Is there a gap in a four-state chain with the moves 01 ↔ 23 and 02 ↔ 12?

Each site of an infinite chain has the states |0⟩, |1⟩, |2⟩, |3⟩, and H = Σhᵢ, where hᵢ acts on 2 consecutive sites as P₁ + 3P₂ + (1/2)P₃, with orthogonal projectors on
P₁: |01⟩ − 2|23⟩
P₂: |02⟩ − |12⟩
P₃: the span of |22⟩, |30⟩
Bound Δ, the infimum of the positive spectrum over all finite defects and domain walls between zero-energy states.

All bounds are rounded outwards (lower ones down, upper ones up). The percentage width comes from the printed bounds.

The moves conserve the count N(2) − N(3). Up to period 3, the repeating patterns on which no term acts are 0, 1, 3, 13, 031, 032, 113, 132 and 133.

Upper bounds. H maps a finite defect in such patterns only to other shapes and positions of it, and any positive level among these is at least Δ. A search of hundreds of defects for low levels gave these examples:
- …333 20 111… and …333 223 111… form a closed class, which stays in place. On it 10H = [[2,−4], [−4,13]]. Here the lowest level is (15 − √185)/20 ≤ 0.06993.
- …333 2002 000…, …333 2012 000… and …333 2232 000… form a closed class, which stays in place. On it 10H = [[15,−15,0], [−15,17,−4], [0,−4,13]]. Here the lowest level is at most 0.03625, a root of 20x³ − 90x² + 86x − 3.
- …111 000 111… belongs to a closed class of 12 shapes, which stays in place. Here the lowest level is at most 0.02487.

On 3 sites, h₁+h₂ splits the strings on which it acts into connected classes:
001 023 101 123: [[2,−4,0,0], [−4,23,0,−15], [0,0,2,−4], [0,−15,−4,23]]/10, characteristic polynomial x(x − 1)(5x² − 20x + 3), eigenvalues 0, (10 − √85)/5, 1, (10 + √85)/5
002 012 232: [[15,−15,0], [−15,17,−4], [0,−4,8]]/10, characteristic polynomial x(10x² − 40x + 27), eigenvalues 0, (20 − √130)/10, (20 + √130)/10
010 230 (and 1 more with this spectrum): [[2,−4], [−4,13]]/10, characteristic polynomial 10x² − 15x + 1, eigenvalues (15 − √185)/20, (15 + √185)/20
011 231 (and 1 more with this spectrum): [[1,−2], [−2,4]]/5, eigenvalues 0, 1
020 120 (and 3 more with this spectrum): [[3,−3], [−3,3]]/2, eigenvalues 0, 3
022 122: [[4,−3], [−3,4]]/2, eigenvalues 1/2, 7/2
030 (and 7 more with this spectrum): 1/2
222: 1
301 323: [[7,−4], [−4,8]]/10, characteristic polynomial 10x² − 15x + 4, eigenvalues (15 − √65)/20, (15 + √65)/20
302 312: [[4,−3], [−3,3]]/2, characteristic polynomial 4x² − 14x + 3, eigenvalues (7 − √37)/4, (7 + √37)/4

Lower bounds. Let εₘ be the least nonzero level of m consecutive terms with open ends. Terms more than 1 apart commute, so their products are ≥ 0, and ‖h‖ ≤ 3. Squaring the block and adding its translates, as Knabe did, then gives Δ ≥ (mεₘ − 3)/(m − 1), which no length below makes positive. More flexibly, a semidefinite program makes Σᵢⱼhᵢhⱼ/(m − |i − j|) − γΣhᵢ/m + Y⊗1 − 1⊗Y ≥ 0 on the block, where Y acts on the excited states of m − 1 terms, within each class of strings that they connect. Over all translates Y cancels and only distant products are missing, so H² ≥ γH and Δ ≥ γ.
m | largest matrix | εₘ ≥ | in the class of | unknowns in Y | γ | seconds
2 | 4 | 0.0699 | 010 | 4 | fails (≈ −0.68) | 0.04
3 | 6 | 0.0248 | 0001 | 39 | fails (≈ −0.077) | 0.1
4 | 12 | 0.0212 | 00002 | 262 | 0.00329 | 2
5 | 18 | 0.0212 | 000002 | 1515 | 0.0212 | 10

What mattered at m = 5. Each version of that inequality is limited by a worst block state (uncertified), whose products at distance 0, 1, … add up to about the best γ, in units of its energy. With Y = 0 it has 4, 21, 51, 23, 1% of its energy on successive terms (averaged over degenerate states), whereas Y forces equal shares.
version | % of its energy in the leading parts of h | products by distance | γ
Y = 0 | P₁: 69, P₂: 26, P₃: 5 | 1.499, −1.826, 0.026, 0.001, ≈0 | none
no products beyond distance 1 | P₁: 53, P₂: 25, P₃: 22 | 1.383, −1.572 | none
full | P₁: 52, P₃: 37, P₂: 11 | 1.0405, −1.0208, 0.0015, 0.0001, ≈0 | 0.0212

So 0.0212 ≤ Δ ≤ 0.02487, a width of 15% of the upper bound.